Local energies for the transverse-field Ising model on a graph of five sites and five bonds

The bonds ⟨ij⟩ are 1–2, 2–3, 2–4, 2–5, 4–5. With Pauli matrices, H = Σ J ZᵢZⱼ − Σ h Xᵢ. Enclose the lowest eigenvalue E₀ for
  (a) J = −2 on 4–5 and 2 elsewhere; h = 4 on sites 1, 3 and 1 elsewhere
  (b) J = −1; h = 3
  (c) J = −3; h = 4

Bounds are rounded outwards (lower ones down, upper ones up). Percentages come from the rounded numbers as printed.

(a) No off-diagonal element is positive, so by Perron–Frobenius some ground state is nonnegative and has every symmetry. Up to the site permutations (1 3) and (4 5), and flipping all spins, the amplitudes (with their weights) are ψ₁ on ↑↑↑↑↑ (2), ψ₂ on ↓↑↑↑↑ (4), ψ₃ on ↑↓↑↑↑ (2), ψ₄ on ↑↑↑↓↑ (4), ψ₅ on ↓↓↑↑↑ (4), ψ₆ on ↓↑↓↑↑ (2), ψ₇ on ↓↑↑↓↑ (8), ψ₈ on ↑↓↑↓↑ (4), ψ₉ on ↑↑↑↓↓ (2). The weight w counts the configurations that share an amplitude. H is symmetric for the squared norm Σ wψ², and ⟨H⟩ = Σ wψ(Hψ)/Σ wψ². On the amplitudes, H acts as
  (Hψ)₁ = 6ψ₁ − 8ψ₂ − ψ₃ − 2ψ₄
  (Hψ)₂ = −4ψ₁ + 2ψ₂ − ψ₅ − 4ψ₆ − 2ψ₇
  (Hψ)₃ = −ψ₁ − 10ψ₃ − 8ψ₅ − 2ψ₈
  (Hψ)₄ = −ψ₁ + 6ψ₄ − 8ψ₇ − ψ₈ − ψ₉
  (Hψ)₅ = −ψ₂ − 4ψ₃ − 6ψ₅ − 2ψ₇ − 4ψ₉
  (Hψ)₆ = −8ψ₂ − 2ψ₆ − 2ψ₈ − ψ₉
  (Hψ)₇ = −ψ₂ − 4ψ₄ − ψ₅ + ψ₇ − 4ψ₈
  (Hψ)₈ = −ψ₃ − ψ₄ − ψ₆ − 8ψ₇ − 2ψ₈
  (Hψ)₉ = −2ψ₄ − 8ψ₅ − ψ₆ − 2ψ₉
The row sums are −5, −9, −21, −5, −17, −13, −9, −13, −13, so E₀ ≥ −21 (Gershgorin).

For any positive ψ, the lowest level is a weighted average of the entry-by-entry ratios Hψ/ψ, as the overlap of ψ with that nonnegative ground state shows. So the least ratio is a lower bound (Barta), while ⟨H⟩ is an upper bound. ψ = (1, 1, 6, 1, 4, 2, 1, 2, 3) gives Hψ = (−10, −16, −97, −8, −63, −19, −16, −21, −42), with ratios of about −10, −16, −16.17, −8, −15.75, −9.5, −16, −10.5, −14. The least gives E₀ ≥ −97/6 ≥ −16.1667, and ⟨H⟩ = (−20 − 64 − 1164 − 32 − 1008 − 76 − 128 − 168 − 252)/(2 + 4 + 72 + 4 + 64 + 8 + 8 + 16 + 18) = −104/7 ≤ −14.8571.

ψ = (2, 2, 18, 2, 11, 3, 2, 3, 7) gives Hψ = (−26, −31, −276, −16, −172, −35, −31, −45, −109), with ratios of about −13, −15.5, −15.33, −8, −15.64, −11.67, −15.5, −15, −15.57. The least gives E₀ ≥ −172/11 ≥ −15.6364, and ⟨H⟩ = (−104 − 248 − 9936 − 128 − 7568 − 210 − 496 − 540 − 1526)/(8 + 16 + 648 + 16 + 484 + 18 + 32 + 36 + 98) = −5189/339 ≤ −15.3067.

Hence −15.6364 ≤ E₀ ≤ −15.3067, a gap of 6.2% of the trial energy's depth below the best unsymmetrized configuration (at −10). Numerically (uncertified) E₀ ≈ −15.3670, so the lower bound has 82% of the slack.

(b) Now
  (Hψ)₁ = −5ψ₁ − 6ψ₂ − 3ψ₃ − 6ψ₄
  (Hψ)₂ = −3ψ₁ − 3ψ₂ − 3ψ₅ − 3ψ₆ − 6ψ₇
  (Hψ)₃ = −3ψ₁ + 3ψ₃ − 6ψ₅ − 6ψ₈
  (Hψ)₄ = −3ψ₁ − ψ₄ − 6ψ₇ − 3ψ₈ − 3ψ₉
  (Hψ)₅ = −3ψ₂ − 3ψ₃ + ψ₅ − 6ψ₇ − 3ψ₉
  (Hψ)₆ = −6ψ₂ − ψ₆ − 6ψ₈ − 3ψ₉
  (Hψ)₇ = −3ψ₂ − 3ψ₄ − 3ψ₅ − 2ψ₇ − 3ψ₈
  (Hψ)₈ = −3ψ₃ − 3ψ₄ − 3ψ₆ − 6ψ₇ + 3ψ₈
  (Hψ)₉ = −6ψ₄ − 6ψ₅ − 3ψ₆ − ψ₉
The row sums are −20, −18, −12, −16, −14, −16, −14, −12, −16, so E₀ ≥ −20.

ψ = (5, 4, 3, 4, 3, 4, 3, 3, 4) gives Hψ = (−82, −66, −42, −58, −48, −58, −48, −42, −58), with ratios −16.4, −16.5, −14, −14.5, −16, −14.5, −16, −14, −14.5. The least gives E₀ ≥ −33/2 = −16.5, and ⟨H⟩ = (−820 − 1056 − 252 − 928 − 576 − 464 − 1152 − 504 − 464)/(50 + 64 + 18 + 64 + 36 + 32 + 72 + 36 + 32) = −1554/101 ≤ −15.3861.

ψ = (16, 13, 8, 11, 9, 11, 9, 8, 11) gives Hψ = (−248, −201, −126, −170, −141, −170, −141, −120, −164), with ratios of about −15.5, −15.46, −15.75, −15.45, −15.67, −15.45, −15.67, −15, −14.91. The least gives E₀ ≥ −63/4 = −15.75, and ⟨H⟩ = (−7936 − 10452 − 2016 − 7480 − 5076 − 3740 − 10152 − 3840 − 3608)/(512 + 676 + 128 + 484 + 324 + 242 + 648 + 256 + 242) ≤ −15.4612.

Hence −15.75 ≤ E₀ ≤ −15.4612, a gap of 2.8% of the trial energy's depth below the best unsymmetrized configuration (at −5). Numerically E₀ ≈ −15.4645, so the lower bound has 99% of the slack.

(c) Now
  (Hψ)₁ = −15ψ₁ − 8ψ₂ − 4ψ₃ − 8ψ₄
  (Hψ)₂ = −4ψ₁ − 9ψ₂ − 4ψ₅ − 4ψ₆ − 8ψ₇
  (Hψ)₃ = −4ψ₁ + 9ψ₃ − 8ψ₅ − 8ψ₈
  (Hψ)₄ = −4ψ₁ − 3ψ₄ − 8ψ₇ − 4ψ₈ − 4ψ₉
  (Hψ)₅ = −4ψ₂ − 4ψ₃ + 3ψ₅ − 8ψ₇ − 4ψ₉
  (Hψ)₆ = −8ψ₂ − 3ψ₆ − 8ψ₈ − 4ψ₉
  (Hψ)₇ = −4ψ₂ − 4ψ₄ − 4ψ₅ − ψ₇ − 4ψ₈
  (Hψ)₈ = −4ψ₃ − 4ψ₄ − 4ψ₆ − 8ψ₇ + 9ψ₈
  (Hψ)₉ = −8ψ₄ − 8ψ₅ − 4ψ₆ − 3ψ₉
The row sums are −35, −29, −11, −23, −17, −23, −17, −11, −23, so E₀ ≥ −35.

ψ = (6, 4, 2, 3, 2, 3, 2, 2, 3) gives Hψ = (−154, −96, −38, −69, −46, −69, −46, −30, −61), with ratios of about −25.67, −24, −19, −23, −23, −23, −23, −15, −20.33. The least gives E₀ ≥ −77/3 ≥ −25.6667, and ⟨H⟩ = (−1848 − 1536 − 152 − 828 − 368 − 414 − 736 − 240 − 366)/(72 + 64 + 8 + 36 + 16 + 18 + 32 + 16 + 18) = −811/35 ≤ −23.1714.

ψ = (15, 9, 4, 6, 4, 6, 4, 3, 5) gives Hψ = (−361, −213, −80, −142, −92, −134, −92, −69, −119), with ratios of about −24.07, −23.67, −20, −23.67, −23, −22.33, −23, −23, −23.8. The least gives E₀ ≥ −361/15 ≥ −24.0667, and ⟨H⟩ = (−10830 − 7668 − 640 − 3408 − 1472 − 1608 − 2944 − 828 − 1190)/(450 + 324 + 32 + 144 + 64 + 72 + 128 + 36 + 50) = −7647/325 ≤ −23.5292.

Hence −24.0667 ≤ E₀ ≤ −23.5292, a gap of 6.3% of the trial energy's depth below the best unsymmetrized configuration (at −15). Numerically E₀ ≈ −23.5574, so the lower bound has 95% of the slack.